Order of two Bloch levels at Γ in a body-centred cubic lattice with space group I4₁32

A particle in the infinite continuum has H = −∇² + V, with

V = −0.4 C₁ − 0.2 C₂
C₁ = sin(x + y) + sin(x − y) + cyclic
C₂ = sin 3x cos y − cos 3x sin z + cyclic

Lengths are in units of a/2π and energies of (2πħ/a)²/2m, for a cube of side a. Reciprocal vectors G = (h, j, l) have integer entries with h + j + l even, and |G|² = h² + j² + l².

At Bloch vector k = (0, 0, 0), sector A is even under (x, y, z) → (z + 3π/2, y + π/2, −x + π/2), and odd under (−x, −y + π, z). Sector B is even under (−x, −y + π, z), and odd under (−z + π/2, −y + π/2, −x + π/2). Bound their lowest levels, E_A and E_B, and Δ = E_B − E_A. “+ cyclic” adds the two images, under x → y → z → x, of all the terms before it in its sum.

Bounds are rounded outwards (lower ones down, upper ones up), and each term in a sum's upper bound is rounded up. Percentages and bounds on Δ come from the printed numbers.

Term by term V ≥ −(0.4×6 + 0.2×6) = −3.6, and subdividing the cell proves V ≥ v = −1.81.

Sector A has symmetrized waves of kinetic energy 2, 6, 6, …, of which eleven are needed.

function | kinetic energy t | mean square
f₁ = sin x sin y − cos y cos z | 2 | 1/2
f₂ = sin 2x sin y sin z − cos x cos y sin 2z | 6 | 1/4
f₃ = sin x cos 2y cos z | 6 | 1/8
f₄ = cos 2x sin 2y + sin 2y cos 2z | 8 | 1/2
f₅ = sin 3x cos z + sin x cos 3z | 10 | 1/2
f₆ = sin 3x cos 2y cos z − sin x cos 2y cos 3z | 14 | 1/4
f₇ = cos 3x cos y sin 2z + sin 2x sin y sin 3z | 14 | 1/4
f₈ = sin 4y | 16 | 1/2
f₉ = sin 4x sin y sin z + cos x cos y sin 4z | 18 | 1/4
f₁₀ = cos 4x sin 2y − sin 2y cos 4z | 20 | 1/2
f₁₁ = cos 2x sin 4y − sin 4y cos 2z | 20 | 1/2

C₁f₁ = f₂ − 2 f₃ − (1/2) f₄
C₂f₁ = (1/2) f₂ + f₃ − (1/2) f₅ − (1/2) f₆ + (1/2) f₇ − (1/2) f₈ − (1/2) f₉ − (1/4) f₁₀ + (1/4) f₁₁
Vf₁ = −0.5 f₂ + 0.6 f₃ + 0.2 f₄ + 0.1 f₅ + 0.1 f₆ − 0.1 f₇ + 0.1 f₈ + 0.1 f₉ + 0.05 f₁₀ − 0.05 f₁₁

So f₁ has energy θ = 2, and squared couplings (after normalization) w₂ = 0.5²/2 = 0.125, w₃ = 0.6²/4 = 0.09, w₄ = 0.2² = 0.04, w₅ = 0.1² = 0.01, w₆ = 0.1²/2 = 0.005, w₇ = 0.1²/2 = 0.005, w₈ = 0.1² = 0.01, w₉ = 0.1²/2 = 0.005, w₁₀ = 0.05² = 0.0025 and w₁₁ = 0.05² = 0.0025. Orthogonal to f₁, H ≥ t + v ≥ 6 − 1.81 = 4.19. By the Schur complement, any E below 4.19 with Σ w/(t + v − E) ≤ θ − E is a lower bound. At E = 1.89 the sum is 0.215/2.3 + 0.04/4.3 + 0.01/6.3 + 0.01/10.3 + 0.01/12.3 + 0.005/14.3 + 0.005/16.3 ≤ 0.094 + 0.010 + 0.002 + 0.001 + 0.001 + 0.001 + 0.001 = 0.110, and θ − E = 0.11, so E_A ≥ 1.89. Temple's inequality, with variance Σw = 0.295 and the second level at least 4.19, gives 2 − 0.295/2.19 ≥ 1.86. V averages 0 in f₂, so f₁ + u f₂ has energy (2 − 0.5 u + 3 u²)/(1 + 0.5 u²), and u = 0.12 gives E_A ≤ 1.97.

Sector B starts at t = 2, 4, 4, …, of which twelve are needed.

function | t | mean square
g₁ = sin x cos y − sin y cos z | 2 | 1/2
g₂ = cos 2x + cos 2z | 4 | 1
g₃ = cos 2y | 4 | 1/2
g₄ = sin 2x cos y sin z − cos x sin y sin 2z | 6 | 1/4
g₅ = cos 2x cos 2y − cos 2y cos 2z | 8 | 1/2
g₆ = sin 3x sin 2y cos z + sin x sin 2y cos 3z | 14 | 1/4
g₇ = cos 3x sin y sin 2z + sin 2x cos y sin 3z | 14 | 1/4
g₈ = cos 4x − cos 4z | 16 | 1
g₉ = sin 4x cos y sin z + cos x sin y sin 4z | 18 | 1/4
g₁₀ = sin x sin 4y cos z | 18 | 1/8
g₁₁ = cos 4x cos 2y + cos 2y cos 4z | 20 | 1/2
g₁₂ = cos 2x cos 4y + cos 4y cos 2z | 20 | 1/2

C₁g₁ = −(1/2) g₂ + g₃ + g₄ − (1/2) g₅
C₂g₁ = (1/4) g₂ − (1/2) g₃ + (1/2) g₄ + (1/2) g₅ − (1/2) g₆ + (1/2) g₇ − (1/4) g₈ − (1/2) g₉ + g₁₀ − (1/4) g₁₁ + (1/4) g₁₂
Vg₁ = 0.15 g₂ − 0.3 g₃ − 0.5 g₄ + 0.1 g₅ + 0.1 g₆ − 0.1 g₇ + 0.05 g₈ + 0.1 g₉ − 0.2 g₁₀ + 0.05 g₁₁ − 0.05 g₁₂

Here θ = 2, and w₂ = 0.15²×2 = 0.045, w₃ = 0.3² = 0.09, w₄ = 0.5²/2 = 0.125, w₅ = 0.1² = 0.01, w₆ = 0.1²/2 = 0.005, w₇ = 0.1²/2 = 0.005, w₈ = 0.05²×2 = 0.005, w₉ = 0.1²/2 = 0.005, w₁₀ = 0.2²/4 = 0.01, w₁₁ = 0.05² = 0.0025 and w₁₂ = 0.05² = 0.0025. E must stay below 4 − 1.81 = 2.19. At E = 1.67 the sum is 0.135/0.52 + 0.125/2.52 + 0.01/4.52 + 0.01/10.52 + 0.005/12.52 + 0.015/14.52 + 0.005/16.52 ≤ 0.260 + 0.050 + 0.003 + 0.001 + 0.001 + 0.002 + 0.001 = 0.318, and θ − E = 0.33, so E_B ≥ 1.67. Temple's inequality, with variance Σw = 0.305, gives 2 − 0.305/0.19 ≥ 0.39. V averages 0 in g₃, so g₁ + u g₃ has energy (2 − 0.6 u + 4 u²)/(1 + u²), and u = 0.15 gives E_B ≤ 1.96.

So far −0.3 ≤ Δ ≤ 0.07, which leaves the order open. Now let P project on a sector's n functions of least kinetic energy, listed above or not. Ritz's upper bound ignores the rest. Schur's lower bound keeps the couplings to them, but lowers V to −1.81 among them. Aronszajn's lowers W = V + 1.81 ≥ 0 to WP(PWP)⁻¹PW, and also bounds the second level, which Temple's inequality needs.

sector | n | Ritz (upper) | Schur | Aronszajn | Temple | (upper − best lower)/splitting | time
A | 1 | 2.00 | 1.89 | 1.89 | 1.86 | 286% | 4 ms
A | 4 | 1.947 | 1.932 | 1.933 | 1.923 | 36% | 4 ms
A | 9 | 1.9388 | 1.9360 | 1.9361 | 1.9300 | 7.0% | 5 ms
A | 20 | 1.93673 | 1.93639 | 1.93639 | 1.93526 | 0.88% | 7 ms
A | 44 | 1.93642380 | 1.93642341 | 1.93642341 | 1.93642038 | 0.0010% | 11 ms
B | 1 | 2.00 | 1.68 | 1.71 | 0.39 | 753% | 4 ms
B | 3 | 1.935 | 1.874 | 1.876 | 1.834 | 153% | 4 ms
B | 7 | 1.9014 | 1.8973 | 1.8974 | 1.8793 | 10% | 5 ms
B | 17 | 1.8996 | 1.8977 | 1.8977 | 1.8862 | 4.9% | 6 ms
B | 40 | 1.8979217 | 1.8979195 | 1.8979196 | 1.8978935 | 0.0055% | 10 ms
B | 96 | 1.89791974 | 1.89791971 | 1.89791971 | 1.89791936 | 7.8×10⁻⁵% | 25 ms

Hence −0.03850409 ≤ Δ ≤ −0.03850367, and B is lower. Among all the levels at this k (uncertified), E_A is shared by bands 7 to 9 and E_B is shared by bands 5 and 6.

First-order perturbation theory gives Δ = 0, missing the splitting. Second order gives 2 − 0.215/4 − 0.04/6 − 0.01/8 − 0.01/12 − 0.01/14 − 0.005/16 − 0.005/18 ≈ 1.936195 for A, which is provably too low, by about 0.59% of |Δ|. For B it gives 2 − 0.135/2 − 0.125/4 − 0.01/6 − 0.01/12 − 0.005/14 − 0.015/16 − 0.005/18 ≈ 1.897178, which is provably too low, by about 1.9% of |Δ|.

Against E_A ≈ 1.936423, at n = 9 the Ritz value, 1.938788, is 0.002365 too high and the Schur bound, 1.936067, is 0.000356 too low. The omitted part of the state has mean kinetic energy 16 and mean potential −0.05 (uncertified), where the bound assumes −1.81. Giving every omitted function the least of their kinetic energies, 14, makes the Schur bound 1.935569, which multiplies its error by 2.4. Using the floor −3.6 instead makes the Schur bound 1.935577, which multiplies its error by 2.4.